Bound states of a waveguide junction with three leads

· · · · · A → ·
· · · · · B · ·
↑ · C · · D E F
G H I J K L M ·
↓ · · N O · · ·

A to O are unit squares. Each arrow continues its row or column to infinity. With hard walls, bound the eigenvalues λₙ of −∇² below the continuum.

Bounds are rounded outwards (lower ones down, upper ones up). Gaps and binding energies come from the printed numbers.

The leads are 1 wide, so the continuum's edge is π² = 9.869604. Hersch's method gives each shared border its own number p, and adds p∫ψ² over that border to the energy on one side and −p∫ψ² on the other, which changes nothing in total. Each piece then separates into intervals with these Robin coefficients at their ends (∞ at walls), and λ₁ is at least the lowest piece's level. The table gives each interval's two coefficients and its ground state, with rounded constants and coordinates measured within the piece, and adds up the exact levels, each rounded down.

piece | x ends: ground state | y ends: ground state | level ≥
A | (∞, 2.48): sin(2.38x) | (−1.5, ∞): sinh(1.29(1−y)) | 5.65 − 1.66 = 3.99
B | (∞, ∞): sin(πx) | (−2.4, 1.5): cosh(2.41(1−y) + 0.73) | 9.86 − 5.81 = 4.05
C | (∞, ∞): sin(πx) | (−2.5, ∞): sinh(2.46(1−y)) | 9.86 − 6.08 = 3.78
D | (∞, 0.5): sin(1.84x) | (−0.5, 2.4): sin(0.651(1−y) + 0.26) | 3.37 + 0.42 = 3.79
E | (−0.5, 2.5): sin(0.667(1−x) + 0.26) | (0.4, ∞): sin(1.79(1−y)) | 0.44 + 3.20 = 3.64
F | (−2.5, ∞): sinh(2.46(1−x)) | (∞, ∞): sin(πy) | −6.08 + 9.86 = 3.78
G | (∞, −0.9): sin(0.542x) | (2.48, 2.48): cos(1.86y − 0.93) | 0.29 + 3.44 = 3.73
H | (0.9, −2.4): cosh(2.42x + 0.39) | (∞, ∞): sin(πy) | −5.85 + 9.86 = 4.01
I | (2.4, −1.4): sinh(1.35x + 0.64) | (∞, 2.5): sin(2.38y) | −1.82 + 5.66 = 3.84
J | (1.4, −0.2): sin(0.805x + 0.52) | (0.3, ∞): sin(1.74(1−y)) | 0.64 + 3.03 = 3.67
K | (0.2, −0.1): cos(0.278x − 0.62) | (0.7, ∞): sin(1.92(1−y)) | 0.07 + 3.68 = 3.75
L | (0.1, 0.2): cos(0.539x − 0.18) | (∞, 0.5): sin(1.84y) | 0.29 + 3.37 = 3.66
M | (−0.2, ∞): sin(1.43(1−x)) | (∞, −0.4): sin(1.26y) | 2.05 + 1.59 = 3.64
N | (∞, −0.3): sin(1.35x) | (∞, −0.3): sin(1.35y) | 1.82 + 1.82 = 3.64
O | (0.3, ∞): sin(1.74(1−x)) | (∞, −0.7): sin(0.921y) | 3.03 + 0.84 = 3.87

The leads at A and G, with p = −2.48, have π² − 2.48² ≥ 3.71. So λ₁ ≥ 3.64.

Cutting off a lead 1.5 widths down with a Robin wall of coefficient κ leaves a tail that costs at least its threshold minus κ². So λₙ is at least the smaller of that and the cut region's n-th level, which finite elements bound by Lehmann–Goerisch. The same functions, with tails that decay at the rate κ, give upper bounds. Binding is the edge minus the upper bound.

n | κ | lower | upper | binding/edge | gap/binding
1 | 2.379 | 4.20412 | 4.20427 | 57.4% | 0.0026%
2 | 2.301 | 4.57266 | 4.57268 | 53.7% | 0.00038%
3 | 1.473 | 7.69807 | 7.69831 | 22.0% | 0.011%
4 | 1.282 | 8.22295 | 8.22340 | 16.7% | 0.027%
5 | 0.8711 | 9.11026 | 9.11051 | 7.69% | 0.033%
6 | 0.8269 | 9.18519 | 9.18549 | 6.93% | 0.044%

Neumann cuts at the arrows' tails leave level 7 at or above 10.28, so exactly six levels lie below the edge. The maps give the trial probabilities in percent (uncertified), with the sign of ψ, or ± where both signs matter.

n = 1, with under 1% in the leads:
 ·  ·  ·  ·  · <1  ·  ·
 ·  ·  ·  ·  ·  1  ·  ·
 ·  · <1  ·  · 19 18 <1
<1 <1 <1  7 10 20 14  ·
 ·  ·  ·  5  6  ·  ·  ·

n = 2, with under 1% in the leads:
  ·   ·   ·   ·   ·  <1   ·   ·
  ·   ·   ·   ·   ·  <1   ·   ·
  ·   ·  <1   ·   ·  −8  −9  <1
 <1  <1  +1 +21 +18  −5  −6   ·
  ·   ·   · +16 +16   ·   ·   ·

n = 3, with 10% in the leads:
  ·   ·   ·   ·   ·  <1   ·   ·
  ·   ·   ·   ·   ·  <1   ·   ·
  ·   ·  +6   ·   ·  <1  <1  <1
+28 +17 +29  +5  −2  −1  <1   ·
  ·   ·   ·  <1  −2   ·   ·   ·

n = 4, with 14% in the leads:
  ·   ·   ·   ·   ·  <1   ·   ·
  ·   ·   ·   ·   ·  <1   ·   ·
  ·   ·  −6   ·   ·  <1  −1  <1
+32  ±5 −25  −8  +4  +2  <1   ·
  ·   ·   ·  ±1  +2   ·   ·   ·

n = 5, with 22% in the leads:
  ·   ·   ·   ·   · +39   ·   ·
  ·   ·   ·   ·   · +23   ·   ·
  ·   ·  <1   ·   ·  +6  +1  <1
 <1  <1  −1  <1  −1  −4  −2   ·
  ·   ·   ·  +1  <1   ·   ·   ·

n = 6, with 2% in the leads:
  ·   ·   ·   ·   ·  +2   ·   ·
  ·   ·   ·   ·   ·  +1   ·   ·
  ·   ·  +2   ·   ·  ±4 −25  −6
 −1  +1  +5  −2 +12 +26  −4   ·
  ·   ·   ·  −6  ±1   ·   ·   ·